Proving the ground-state spin of a seven-site cluster with 11 bonds as the repulsion varies

The seven sites have one orbital each, and the 11 bonds are 1–2–3–4–5, 1–4, 1–5, 1–7, 2–4, 2–5, 3–5 and 3–6. The Hamiltonian is H = −t Σ hᵢⱼ + U Σ nᵢ↑nᵢ↓ + V Σ (nᵢ − 1)(nⱼ − 1), where hᵢⱼ = Σσ (c†ᵢσ cⱼσ + h.c.) hops along a bond. Here t = −1 and V = 1.5 on the bonds, so energies are in units of |t|.

E(S) is the finite model's lowest energy with six electrons and total spin S. Which spin is lowest at each point of 0.5 ≤ U ≤ 3?

Lower bounds are rounded down, intervals where the spin is proved are rounded inwards, and those that contain a crossing outwards. Percentages come from the printed intervals.

The one-electron levels are −2, −1 (three times), 0.268, 1 and 3.732, so six free electrons leave an open shell, with four in the three orbitals at −1. Values on a grid prove nothing in between, but each E is a minimum of functions linear in U, and so is concave. It therefore lies above the chord through any two lower bounds, between their points, and below the straight line ⟨H(U)⟩ of any one trial state, whose slope is that state's number of doubly occupied sites. The lower bounds below come from verified Cholesky factorizations (the numbers of multiplets are 490 for S = 0 and 588 for S = 1; 0.5 s in all), and the lines from the lowest state at each point, rounded upwards.

U | E(0) ≥ | line above E(0) | E(1) ≥ | line above E(1) | other spins ≥
0.5 | −10.9349 | −12.0285 + 2.1874U | −10.2544 | −11.0001 + 1.4917U | −7.5447
1.5 | −8.8621 | −11.4166 + 1.7031U | −8.8621 | −10.7856 + 1.2825U | −6.8444
2 | −8.1006 | −10.9567 + 1.4282U | −8.2517 | −10.5669 + 1.1577U | −6.5272
3 | −6.8681 | −9.9881 + 1.0401U | −7.2248 | −9.9156 + 0.897U | −5.9685

The lines above E(1) from U = 2 and 3 meet at U ≈ 2.498274, at a height of −7.6746. The nearest rival chord, under E(0), is at −7.4865 there and clears both ends too, so S = 1 on that whole interval. Between U = 2 and 1.5, the chord under E(0) minus the line −10.5669 + 1.1577U above E(1) goes from 0.1509 to −0.03175, which gives S = 1 from 2 down to 1.587. The points were chosen one at a time, each near the middle of a long stretch that was still open. Using every interval's chords and the lines from its two ends, they decide this much:

point added | proved | share of the range left open
0.5 and 3 | S = 0 on (0.5, 1.19); S = 1 on (2.52, 3) | 53%
2 | S = 0 on (0.5, 1.29); S = 1 on (1.8, 3) | 20%
1.5 | S = 0 on (0.5, 1.4995); S = 1 on (1.5011, 3) | 0.064%

The singlet and the triplet cross somewhere in 1.4995 ≤ U ≤ 1.5011. At U = 1.5 their lines' slopes are 1.7031 and 1.2825, so raising U favours the triplet.